An acceptor in a spherical valence band in an exchange field

The Luttinger parameters are γ₁ = 1 and γ₂ = γ₃ = 0.4. With spin-3/2 matrices J, in effective atomic units, H = p² − 0.4(p·J)² − 0.05J_z − 1/r. Enclose E, the lowest level with F_z = L_z + J_z = 1/2 and odd parity, in the 3D continuum.

Bounds are rounded outwards (lower ones down, upper ones up), and each ε up to which W ≥ 0 is proved is rounded down. Gaps and percentages come from the printed numbers.

The bands' inverse masses are 0.2 and 1.8. At p = 0 the states J_z = 3/2, 1/2, −1/2, −3/2 have energies −0.075, −0.025, 0.025 and 0.075, so the lowest edge is E₀ = −0.075. The kinetic energy is ½p·Gp for a 12×12 matrix G, whose symmetric choice has eigenvalues −0.6 (×4), 1.4 (×6) and 3 (×2). The momenta commute, so 0.8iε_abc J_c can be added to G_ab for free, which makes them 0.2 (×10) and 5 (×2).

The kinetic energy is at least 0.1p², and the sector's lowest Coulomb level has n = 2, so E ≥ −1/(2·0.2·2²) − 0.075 ≥ −0.7000. From above, the trial function r e^(−λr) with nℓ, m, spin = 2p, −1, 3/2 has ⟨H⟩ = 0.58λ² − 0.5λ − 0.075, and λ = 0.43 gives E ≤ −0.1827.

To prove E ≥ ε, show that H − ε has no negative eigenvalue. For a share t of the kinetic energy, write H − ε = [t(p² + λ²)/2 − 1/r] + W. The bracket is diagonal in the Sturmians, which are Coulomb functions with the common exponent λ and ⟨1/r⟩ = 1. Its entries are tλn − 1, with n = radial nodes + ℓ + 1, so only the first few are negative. W is a sum of squares ‖Xψ‖². Projecting each Xψ on a few Sturmians can only lower it, and leaves a finite matrix (Bazley–Fox).

Now every square is projected on n ≤ N + 1 and ℓ ≤ max ℓ + 1. The upper bound is Rayleigh–Ritz's on n ≤ N, with its own λ, and both are checked in interval arithmetic.
N | max ℓ | functions | λ | t | lower | upper | gap/binding | seconds, given λ
2 | 1 | 3 | 2.3 | 0.198 | −0.601 | −0.36 | 0.47 | 0.07
3 | 2 | 6 | 2.3 | 0.1963 | −0.595 | −0.36 | 0.46 | 0.05
4 | 3 | 13 | 2.3 | 0.195 | −0.5921 | −0.5811 | 0.021 | 0.05
6 | 5 | 31 | 2.3 | 0.195 | −0.59129 | −0.5898 | 0.0029 | 0.05
8 | 6 | 53 | 2.3 | 0.195 | −0.591135 | −0.59088 | 4.9e-4 | 0.06
11 | 7 | 102 | 2.3 | 0.195 | −0.591079 | −0.591015 | 1.2e-4 | 0.08
15 | 8 | 162 | 2.3 | 0.195 | −0.5910627 | −0.5910503 | 2.4e-5 | 0.1
21 | 9 | 300 | 2.3 | 0.195 | −0.5910582 | −0.59105645 | 3.4e-6 | 0.3
29 | 11 | 524 | 2.3 | 0.195 | −0.59105716 | −0.59105682 | 6.6e-7 | 0.9
The binding energy obeys 0.51605682 ≤ E₀ − E ≤ 0.51605716, and relative gaps use its lower end. The earlier lower bound falls short of the best upper one by 21% (heaviest mass).

At N = 15 and ε = −0.5910627, W = ½p·(G − 0.195)p + diag(0.0002877, 0.0502877, 0.1002877, 0.1502877).

Keeping only the lowest angular momenta, at N = 15 and the same λ, with t searched afresh:
max ℓ | its weight in ψ at N = 29 (uncertified) | lower | upper
1 | 0.92451 | −0.597 | −0.36
3 | 0.07548 | −0.5910631 | −0.591042
5 | 4.4e-6 | −0.5910627 | −0.5910503

At N = 15 and λ = 2.3, a small t leaves more Sturmians with tλn < 1, and a large t makes W ≥ 0 fail sooner:
t | 1/(tλ) | W ≥ 0 is proved up to ε = | lower
0.02 | 21.7 | −0.1279 | none found
0.05 | 8.70 | −0.2073 | −0.591154
0.1 | 4.35 | −0.3395 | −0.591107
0.19 | 2.29 | −0.5776 | −0.5910644
0.195 | 2.23 | −0.5908 | −0.5910627

The best Ritz function's moments (uncertified), with the first trial's in brackets, are ⟨1/r⟩ ≈ 1.13 (0.215), ⟨r⟩ ≈ 1.13 (5.81), ⟨p²⟩ ≈ 5.59 (0.185), ⟨J_z⟩ ≈ 0.474 (1.50) and ⟨J_z²⟩ ≈ 1.13 (2.25).

Other levels, bounded the same way:
sector | level | lower | upper | level − E ≥ | ≤
F_z = 3/2, even | 1 | −1.34779 | −1.34765 | −0.75674 | −0.75659
F_z = 1/2, even | 1 | −1.30990 | −1.30968 | −0.71885 | −0.71862
F_z = 3/2, odd | 1 | −0.62130 | −0.62128 | −0.03025 | −0.03022

Varying the coefficient of −J_z:
coefficient of −J_z | E₀ | binding at least | at most
0 | 0 | 0.57116 | 0.57118
0.025 | −0.0375 | 0.54263 | 0.54266
0.05 | −0.075 | 0.51605 | 0.51606
0.1 | −0.15 | 0.46823 | 0.46825
0.2 | −0.3 | 0.39043 | 0.39045